²⁶Na in the d5/2–s1/2–d3/2 shell model with pairing and quadrupole forces

²⁶Na is modelled as three protons and seven neutrons outside an inert ¹⁶O core, in the finite basis of the orbits 0d5/2, 1s1/2 and 0d3/2 at ε = 0, 0.9 and 5.1 MeV. They interact only through isovector pairing of time-reversed states, with G = 0.8 MeV (so that a J = 0 pair in one orbit gains (j + ½)G), and the force −0.2 MeV·(r₁r₂/b²)² P₂(cos θ₁₂) between distinct nucleons, for oscillator orbitals of length b. Bound the ground-state energy E, the lowest of 20,564 levels.

Bounds are rounded outwards (lower ones down, upper ones up). Gaps come from the printed numbers, and each set of other percentages is rounded to sum to 100%, counting any unlisted rest.

Diagonal elements of the interaction V, in MeV:
d5/2–d5/2, J = 0…5: −2.96, −0.37, −0.06, 0.23, 0.28, −0.20
d5/2–s1/2, J = 2, 3: 0.08, −0.40 (T = 0) and −0.08, 0.40 (T = 1)
d5/2–d3/2, J = 1…4: −0.43, 0.15, 0.22, −0.20 (T = 0) and −0.35, −0.04, 0.40, −0.08 (T = 1)
s1/2–s1/2, J = 0, 1: −0.80, 0
s1/2–d3/2, J = 1, 2: −0.40, −0.08 (T = 0) and 0.40, 0.08 (T = 1)
d3/2–d3/2, J = 0…3: −2.09, −0.10, 0.29, −0.10
Between J = 0 pairs in d5/2, s1/2, d3/2, V ≈ [−2.96, −2.08, −2.13; −2.08, −0.80, −1.70; −2.13, −1.70, −2.09].

Average over all determinants of protons (d5/2)³, neutrons (d5/2)⁶ (s1/2)¹. Pair counts times means of the unrounded V, isospin 0 then 1, are 10.5·(−0.080) + 25.5·(−0.048) for d5/2–d5/2 and 1.5·(−0.200) + 7.5·0.200 for d5/2–s1/2. With Σε = 0.9, this centroid gives E ≤ 0.04.

H is the sum over 45 pairs of V + (ε₁ + ε₂)/9, whose lowest eigenvalues, with their (J, T), are at least −5.708 (0, 1), −1.011 (1, 0), −0.800 (3, 0) and −0.664 (2, 1). So E ≥ 45·(−5.708) ≥ −256.86. By Yang's bound one pair state holds at most 10·16/(2·24) = 10/3 pairs, so filling the multiplets gives E ≥ 10·(−5.708) + 10·(−1.011) + (70/3)·(−0.800) + (5/3)·(−0.664) ≥ −86.97.

Minimizing ⟨H⟩ over two-body density matrices that obey necessary conditions gives a lower bound. Coupled to good angular momentum, the matrix has 63 entries, with ⟨T²⟩ ≥ 6. D, Q and G require ⟨O†O⟩ ≥ 0 for O = aa, a†a† and a†a, and T1 and T2 require ⟨O†O + OO†⟩ ≥ 0 for a†a†a† and a†a†a, in blocks labelled by the rank and isospin of O. Where a row's optimum clearly violates a block not yet imposed, one is named. The last row gives up isospin averaging, to fix exactly Z = 3 valence protons.
conditions | blocks, largest size | E ≥ | gap | violated eigenvalue | time
D | 10, 5 | −256.84 | 5308% | G(1, 0): −4.3 | 20 ms
DQ | 20, 5 | −256.74 | 5306% | G(1, 0): −4.0 | 50 ms
DG | 22, 8 | −17.19 | 263% | Q(3, 0): −0.068 | 70 ms
DQG | 32, 8 | −17.00 | 259% | T1(1/2, 1/2): −0.27 | 0.1 s
+T1 | 45, 22 | −14.36 | 203% | T2(5/2, 1/2): −0.097 | 0.1 s
+T2 | 60, 66 | −11.19 | 136% | – | 1 s
+sharp Z | 64, 130 | −10.19 | 115% | – | 17 s
From above, Hartree–Fock (0.3 s) gives −1.19 and diagonalization (20,564 states, 2 s) gives −4.71. So −10.19 ≤ E ≤ −4.71 MeV, with the lower bound from the +sharp Z row, whose own certificate isn't printed. Gaps to that upper bound are shares of 4.75 MeV, the trial state's gain below the centroid.

In the trial state, the DQG certificate's squares make up its gap of 12.29 MeV (T² 45%, G 37%, D 16%, Q 2%). Of its 12 G blocks, these matter most. Listed, from unrounded values, are the lowest eigenvalue at the DQ optimum, the MeV lost if the block is dropped, its squares' value in the trial state, and the main transitions in its leading square (where that is well determined).
block | eigenvalue | loss | value | transitions
(1, 0) | −4.00 | 9.6 | 0.20 | 35% d3/2→d3/2, 35% d3/2→d5/2, 28% d5/2→d5/2
(3, 0) | −3.83 | 8.6 | 0.55 | 32% d5/2→s1/2, 31% s1/2→d5/2, 22% d5/2→d5/2
(2, 0) | −3.83 | 3.3 | 0.73 | 69% d3/2→d5/2, 11% d5/2→d5/2, 5% d3/2→s1/2
(5, 0) | −3.67 | 1.7 | 0.05 | 100% d5/2→d5/2
(4, 0) | −3.02 | 0.99 | 0.26 | 85% d3/2→d5/2, 12% d5/2→d3/2
(1, 1) | −1.00 | 0.48 | 0.96 | 59% d3/2→d5/2, 20% s1/2→s1/2, 10% d5/2→d5/2
(2, 1) | −0.96 | 0.25 | 1.63 | 36% d3/2→s1/2, 31% s1/2→d5/2, 14% d3/2→d5/2
(0, 0) | 3.11 | 0.036 | 0.10 | –

The orbits' occupations (uncertified), and the number of pairs in the fullest J = 0 isotriplet, with I the total spin:
optimum | d5/2 | s1/2 | d3/2 | pairs | ⟨I²⟩
DQ | 5.51 | 2.00 | 2.49 | 45.00 | −472.3
DQG | 6.10 | 2.05 | 1.84 | 3.45 | 0.0
+T1 | 6.80 | 1.93 | 1.27 | 3.31 | 0.0
+T2 | 7.43 | 1.75 | 0.82 | 3.00 | 1.5
Hartree–Fock | 8.52 | 1.37 | 0.12 | 1.61 | 12.9
diagonalization | 7.18 | 2.03 | 0.79 | 2.52 | 0.0

With ⟨H⟩ ≤ −4.71 added, the last rung proves that the lowest state has, on average, 4.69 to 8.81 nucleons in d5/2, 0.10 to 3.76 in s1/2 and 0.00 to 3.04 in d3/2. So d5/2 holds at least 0.19 fewer than the 9 of simple filling.